A particle in a convex octagon

The vertices are A(0, 0), B(3, 0), C(8, 3), D(9, 6), E(8, 8), F(7, 8), G(4, 7) and H(1, 3). Bound the lowest eigenvalue λ of the continuum −∇² with hard walls.

Bounds are rounded outwards (lower ones down, upper ones up), and mean energies are rounded up. Gaps and errors come from the printed bounds.

Each side has a linear function d that vanishes on it, and a point's distance from it is d/|∇d|.

side | function | length | value at (5, 4) | length/distance
AB | d₁ = y | 3 | 4 | 3/4
BC | d₂ = 5y + 9 − 3x | √34 | 14 | 17/7
CD | d₃ = y + 21 − 3x | √10 | 10 | 1
DE | d₄ = 24 − 2x − y | √5 | 10 | 1/2
EF | d₅ = 8 − y | 1 | 4 | 1/4
FG | d₆ = x + 17 − 3y | √10 | 10 | 1
GH | d₇ = 4x + 5 − 3y | 5 | 13 | 25/13
HA | d₈ = 3x − y | √10 | 11 | 10/11

The area is S = 42, the perimeter P = 26.554, and the last column adds up to Q = 8.7607. As 9d₂ + 11d₆ + 4d₇ = 288, the inradius is R ≤ 288/(9√34 + 11√10 + 20) ≤ 2.685. With j = 2.4048255… the first zero of J₀, the classical inequalities for convex regions give:

name | inequality | bound
Hersch | λ ≥ (π/2R)² | 0.3422
Makai | λ ≥ (πP/4S)² | 0.2465
Faber–Krahn | λ ≥ πj²/S | 0.4325
Pólya–Szegő | λ ≤ j²Q/2S | 0.6032
Pólya | λ ≤ (πP/2S)² | 0.9863

Next, |∇ψ|² = (1/10)(∂xψ − 3∂yψ)² + (1/10)(3∂xψ + ∂yψ)². The longest chords in these directions are (16/9)×(1, −3) (between G and (52/9, 5/3)) and (21/8)×(3, 1) (between H and (71/8, 45/8)). On a chord t×v, the squared derivative along v costs at least π²/t², so λ ≥ π²(81/2560 + 32/2205) ≥ 0.4555.

Barta's bound is the infimum of −∇²φ/φ for a positive φ. With φ = d₁^0.5 d₂^0.55 d₃^0.55 d₄^0.6 d₅^0.15 d₆^0.6 d₇^0.45 d₈^0.55 that ratio is

0.25/d₁² + 8.415/d₂² + 2.475/d₃² + 1.2/d₄² + 0.1275/d₅² + 2.4/d₆² + 6.1875/d₇² + 2.475/d₈² − 2.75/(d₁d₂) − 0.55/(d₁d₃) + 0.6/(d₁d₄) + 0.15/(d₁d₅) + 1.8/(d₁d₆) + 1.35/(d₁d₇) + 0.55/(d₁d₈) − 8.47/(d₂d₃) − 0.66/(d₂d₄) + 0.825/(d₂d₅) + 11.88/(d₂d₆) + 13.365/(d₂d₇) + 8.47/(d₂d₈) − 3.3/(d₃d₄) + 0.165/(d₃d₅) + 3.96/(d₃d₆) + 7.425/(d₃d₇) + 6.05/(d₃d₈) − 0.18/(d₄d₅) − 0.72/(d₄d₆) + 2.7/(d₄d₇) + 3.3/(d₄d₈) − 0.54/(d₅d₆) − 0.405/(d₅d₇) − 0.165/(d₅d₈) − 7.02/(d₆d₇) − 3.96/(d₆d₈) − 7.425/(d₇d₈).

Exact Bernstein coefficients on 17 triangles show it to be at least 0.38. At (5.1, 4.6), where d = (4.6, 16.7, 10.3, 9.2, 3.4, 8.3, 11.6, 10.7), it is 0.3817. This bound is below Faber–Krahn's.

Crouzeix–Raviart elements prove λ₂ ≥ 0.966, so Temple's bound is mean − variance/(0.966 − mean). The trial states are d₁d₂d₃d₄d₅d₆d₇d₈ times a polynomial. The mean energy and variance below belong to the polynomial that is best for Temple, and Rayleigh's upper bound has its own.

degree | terms | mean | variance | Temple | Rayleigh | gap/Rayleigh | time
0 | 1 | 0.6841 | 0.350 | no bound | 0.6841 | – | 9 ms
1 | 3 | 0.6388 | 0.259 | no bound | 0.6264 | – | 10 ms
2 | 6 | 0.6007 | 0.18924 | 0.0826 | 0.5800 | 86% | 10 ms
4 | 15 | 0.5937 | 0.13506 | 0.2309 | 0.5601 | 59% | 20 ms
6 | 28 | 0.5892 | 0.09667 | 0.3326 | 0.5547 | 40% | 40 ms
8 | 45 | 0.5815 | 0.0777 | 0.3794 | 0.5530 | 31% | 60 ms

Lehmann–Goerisch with 1286 quintic finite-element functions gives 0.5518029 ≤ λ ≤ 0.5518034. Measured from the latter, Temple's error at degree 8 is about 140 times Rayleigh's. At H, with 161.6°, ψ grows as r^1.11, but these polynomials as r².